Ising model on the pyrochlore lattice, with J₁, J₃′, J₄ and J₅

The infinite pyrochlore lattice has sites (0,0,0), (1,1,0), (1,0,1), (0,1,1), repeated with periods (2,2,0), (2,0,2) and (0,2,2), with metric R² = x² + y² + z². Each site has a spin σ = ±1, and H = Σ J σᵢσⱼ, counting each pair once, with couplings labelled by symmetry class.

class | R² | example | pairs per site
1 | 2 | (0,0,0) to (1,1,0) | 3
3′ | 8 | (0,0,0) to (2,2,0), a site at its midpoint | 3
4 | 10 | (0,0,0) to (−3,1,0) | 6
5 | 14 | (0,0,0) to (3,2,1) | 12

Bound the ground-state energy per site, E₀, for (J₁, J₃′, J₄, J₅) = (−3, 1, −1, 1), (12, 2, −9, −1), (−6, 4, 3, −1) and (−8, −7, 6, 8).

With spatial averages C = ⟨σᵢσⱼ⟩, the energy per site is E = 3J₁C₁ + 3J₃′C₃′ + 6J₄C₄ + 12J₅C₅. An inequality that holds in every state of a small cluster can be averaged over all the cluster's symmetry images. That makes it a linear constraint on these moments in any configuration, periodic or not. Below, a, b, c, … are the values on a cluster's sites, in order, and brackets give the classes of their pairs. Each step adds a constraint that the last optimum violates, and minimizes E again. The steps were picked from a wider search, with the final certificate known.

For (−3, 1, −1, 1), E = −9C₁ + 3C₃′ − 6C₄ + 12C₅. Term by term, E ≥ −30 at the moments (C₁, C₃′, C₄, C₅) = (1, −1, 1, −1).
On the triangle a (3,−1,0), b (0,0,0), c (0,1,1) [bc in class 1; ab in 4; ac in 5], ⟨(a−b+c)²⟩ = 3 − 2C₁ − 2C₄ + 2C₅ ≥ 1, as the sum is odd, so L₁ = 1 − C₁ − C₄ + C₅ ≥ 0. It was −2 at the last optimum; now linear programming gives E ≥ −18 at (1, −1, −1, −1).
On the equilateral triangle a (3,1,−2), b (0,0,0), c (2,3,1) [all pairs in class 5], (a+b+c)² ≥ 1 gives L₂ = 1 + 3C₅ ≥ 0. It was −2; now E ≥ −14 at (1, −1, −1/3, −1/3).
On (0,0,0), (1,1,0), (2,2,0) [ab, bc in 1; ac in 3′], (a−b+c)² ≥ 1 gives L₃ = 1 − 2C₁ + C₃′ ≥ 0. It was −2; now E ≥ −11 at (0, −1, 2/3, −1/3).
On (3,−1,0), (0,0,0), (2,2,0) [bc in 3′; ab, ac in 4], (b+c−a)² ≥ 1 gives L₄ = 1 + C₃′ − 2C₄ ≥ 0. It was −4/3; now E ≥ −10 at (1/3, −1/3, 1/3, −1/3).
The certificate is E + 10 = (9/2)L₁ + (5/2)L₂ + (9/4)L₃ + (3/4)L₄, in which no term is negative. From above, a search of periodic cells suggests σ = −1 only where y ≡ 0, 1 mod 4 (8-site cell). Per cell 8 of 24, 16 of 24, 16 of 48 and 64 of 96 pairs are antiparallel, which matches the optimum, so E₀ = −10.
Relative to the ordering energy (a uniformly random configuration’s energy minus this one’s), 10, the gap went 200%, 80%, 40%, 10%, 0, and dropping one constraint reopens it to 60% (L₁), 50% (L₂), 40% (L₃) or 10% (L₄). For general couplings the multipliers are (−3J₁ − 6J₃′ − 6J₄)/2 on L₁, (J₁ + 2J₃′ + 2J₄ + 8J₅)/2 on L₂, (6J₃′ + 6J₄ − 3J₁)/4 on L₃ and (3J₁ + 6J₃′ − 6J₄)/4 on L₄. Varying J₄ alone, the proof holds for −5/2 ≤ J₄ ≤ −1/2. Above −1/2 the structure is beaten by σ = −1 only where z ≡ 0, 1, 2 mod 6 (12-site cell), with moments (5/9, 1/9, 1/9, −1/3).

For (12, 2, −9, −1), E = 36C₁ + 6C₃′ − 54C₄ − 12C₅. With L₁ to L₄, E ≥ −96 at (−1, 1, 1, 1).
On (0,0,0), (−3,1,0), (0,1,1) [ac in 1; ab, bc in 4], (a−b+c)² ≥ 1 gives L₅ = 1 + C₁ − 2C₄ ≥ 0. It was −2; now E ≥ −54 at (−1, −1, 0, 1).
On (0,0,0), (1,1,0), (3,−2,1) [ab in 1; ac, bc in 5], (a+b−c)² ≥ 1 gives L₆ = 1 + C₁ − 2C₅ ≥ 0. It was −2; now E ≥ −42 at (−1, −1, 0, 0).
On the sites of L₃, (a+b+c)² ≥ 1 gives L₇ = 1 + 2C₁ + C₃′ ≥ 0. It was −2; now E ≥ −36 at (−1/3, −1/3, 1/3, 1/3).
On a (0,0,0), b (1,1,0), c (1,0,1), d (2,3,1), e (2,0,2) [ab, ac, bc, ce in 1; bd, be in a further class 2, with R² = 6; ae in 3′; cd, de in 4; ad in 5], ⟨(a+b+c−d+e)²⟩ = 5 + 8C₁ + 2C₃′ − 4C₄ − 2C₅ ≥ 1, so L₈ = 2 + 4C₁ + C₃′ − 2C₄ − C₅ ≥ 0. It was −2/3; now E ≥ −240/7 at (−1/7, −1/7, 3/7, 3/7).
On a (0,0,0), b (−3,1,0), c (−3,0,1), d (0,1,1), e (0,2,2), add these lines, whose means follow the arrows:
  ad + bc + de → 3C₁
  ae → C₃′
  −(ab + ac + bd + cd) → −4C₄
  −(be + ce) → −2C₅
Over 2⁵ states the least sum is −2, so L₉ = 2 + 3C₁ + C₃′ − 4C₄ − 2C₅ ≥ 0. It was −8/7; now E ≥ −144/5 at (−3/5, 1, 1/5, 1/5).
On (0,0,0), (1,1,0), (1,0,1) [all pairs in class 1], (a+b+c)² ≥ 1 gives L₁₀ = 1 + 3C₁ ≥ 0. It was −4/5; now E ≥ −28 at (−1/3, −1/3, 1/3, −1/3).
The certificate is E + 28 = 15L₅ + 6L₉ + L₁₀. Take σ = −1 only at (0,0,0), (1,5,0), (1,0,1), (3,2,1), (2,3,1), (0,5,1), (0,2,2), (1,3,2), with periods (2,0,2), (2,4,−2), (−2,4,2) (16-site cell). Per cell 32 of 48, 16 of 48, 32 of 96 and 96 of 192 pairs are antiparallel, and the moments are (−1/3, 1/3, 1/3, 0), so E₀ = −28.
Relative to the ordering energy, 28, the gap went 243%, 93%, 50%, 29%, 22%, 2.9%, 0, and dropping one constraint reopens it to 39% (L₅), 22% (L₉) or 2.9% (L₁₀). The simpler choice of σ = +1 everywhere has moments (1, 1, 1, 1), so the certificate's nonzero term is L₁₀ = 4, and it lies 4 above the lower bound.

For (−6, 4, 3, −1), E = −18C₁ + 12C₃′ + 18C₄ − 12C₅. With L₁ to L₁₀, E ≥ −36 at (1, 1, −1, 1).
On the sites of L₁, (a+b−c)² ≥ 1 gives L₁₁ = 1 − C₁ + C₄ − C₅ ≥ 0. It was −2; now E ≥ −30 at (0, −1, −1, 0).
On the sites of L₄, (a+b+c)² ≥ 1 gives L₁₂ = 1 + C₃′ + 2C₄ ≥ 0. It was −2; now E ≥ −108/5 at (1/5, −3/5, −1/5, 3/5).
On (3,0,−1), (0,0,0), (2,3,1) [ab in 4; ac, bc in 5], (a+b−c)² ≥ 1 gives L₁₃ = 1 + C₄ − 2C₅ ≥ 0. It was −2/5; now E ≥ −20 at (1/3, −1/3, −1/3, 1/3).
On a (−1,−1,0), b (0,0,0), c (1,1,0), d (2,−1,1), e (2,0,2) [ab, bc, de in 1; bd, cd, ce in 2; ac, be in 3′; ad in 4; ae in 5], ⟨(a−b+c+d−e)²⟩ = 5 − 6C₁ + 4C₃′ + 2C₄ − 2C₅ − 2C₂ ≥ 1, so 2 − 3C₁ + 2C₃′ + C₄ − C₅ − C₂ ≥ 0. On a (−1,0,−1), b (0,0,0), c (1,1,0), d (2,2,0), e (2,−1,1) [ab, bc, cd in 1; ac, be, ce in 2; bd in 3′; de in 4; ad, ae in 5], ⟨(b+d+e−a−c)²⟩ = 5 − 6C₁ + 2C₃′ + 2C₄ − 4C₅ + 2C₂ ≥ 1, so 2 − 3C₁ + C₃′ + C₄ − 2C₅ + C₂ ≥ 0. Adding these two cancels C₂ and leaves L₁₄ = 4 − 6C₁ + 3C₃′ + 2C₄ − 3C₅ ≥ 0. It was −2/3; now E ≥ −312/17 at (5/17, −3/17, −7/17, 5/17).
On a (3,0,−1), b (0,0,0), c (3,3,0), d (1,0,1), e (0,1,1), f (2,3,1), g (2,0,2), k (3,1,2), add:
  −(bd + be + cf + de + dg + gk) → −6C₁
  bg + ck → 2C₃′
  ab + ac + df + ek → 4C₄
  −(ae + af + bf + bk + cg) → −5C₅
Over 2⁸ states the least sum is −5, so L₁₅ = 5 − 6C₁ + 2C₃′ + 4C₄ − 5C₅ ≥ 0. It was −4/17; now E ≥ −18 at (1/2, 0, −1/2, 0).
The certificate is E + 18 = (9/2)L₁₂ + (3/2)L₁₄ + (3/2)L₁₅. Take σ = −1 only where x + y − z ≡ 0, 2 mod 8 (8-site cell). Per cell 6 of 24, 12 of 24, 36 of 48 and 48 of 96 pairs are antiparallel, which matches the optimum, so E₀ = −18.
Relative to the ordering energy, 18, the gap went 100%, 67%, 20%, 11%, 2.0%, 0, and dropping one constraint reopens it to 47% (L₁₂), 4.8% (L₁₄) or 2.0% (L₁₅). The simpler choice of σ = +1 everywhere has moments (1, 1, 1, 1), so the certificate's nonzero term is L₁₂ = 4, and it lies (9/2)·4 = 18 above the lower bound.

For (−8, −7, 6, 8), E = −24C₁ − 21C₃′ + 36C₄ + 96C₅. With L₁ to L₁₅, E ≥ −97 at (1/3, 1, −1, −1/3).
On (−2,−2,0), (0,0,0), (1,0,1) [bc in 1; ab in 3′; ac in 5], (a−b+c)² ≥ 1 gives L₁₆ = 1 − C₁ − C₃′ + C₅ ≥ 0. It was −2/3; now E ≥ −81 at (−1/3, 1, −1, −1/3).
On (0,0,0), (−1,3,0), (−3,0,1) [ab, ac in 4; bc in 5], (a+b+c)² ≥ 1 gives L₁₇ = 1 + 2C₄ + C₅ ≥ 0. It was −4/3; now E ≥ −179/3 at (5/9, 1/9, −1/3, −1/3).
On a (2,1,−1), b (1,2,−1), c (0,0,0), d (1,1,0), e (2,2,0), f (2,−1,1), g (1,0,1), k (0,1,1), l (−1,2,1), m (1,−1,2), o (2,0,2), p (−1,1,2), r (0,2,2), add:
  2(ae + be + fo + lr + mo + pr) − 2(cd + cg + ck) − 3(ad + bd + fg + gm + kl + kp) − 4(de + go + kr) → −24C₁
  −3(ak + bg + dm + dp + fk + gl) → −18C₃′
  2(ao + br + ef + el + mr + op) → 12C₄
  9(al + am + bf + bp + fp + lm) + 2(ar + bo + em + ep + fr + lo) → 66C₅
  3(ac + bc + cf + cl + cm + cp) − 3(ag + bk + df + dl + gp + km) → 0, in class 2
Over 2¹³ states the least sum is −36, so L₁₈ = 6 − 4C₁ − 3C₃′ + 2C₄ + 11C₅ ≥ 0. It was −8/9; now E ≥ −57 at (−1/3, 1, −1/3, −1/3).
The certificate is E + 57 = (8/3)L₂ + (4/3)L₁₀ + 11L₁₇ + 7L₁₈. Take σ = −1 only where y ≡ 1 mod 2 (4-site cell). Per cell 8 of 12, 0 of 12, 16 of 24 and 32 of 48 pairs are antiparallel, which matches the optimum, so E₀ = −57.
Relative to the ordering energy, 57, the gap went 70%, 42%, 4.7%, 0, and dropping one constraint reopens it to 5.6% (L₂), 22% (L₁₇) or 4.7% (L₁₈). Dropping just L₁₀ costs nothing. As C₄ = −1/3 − (1/6)L₂ + (1/2)L₁₇, any configuration within ε of E₀ has −1/3 − (1/16)ε ≤ C₄ ≤ −1/3 + (1/22)ε.

The searches whose results were kept took 2 s.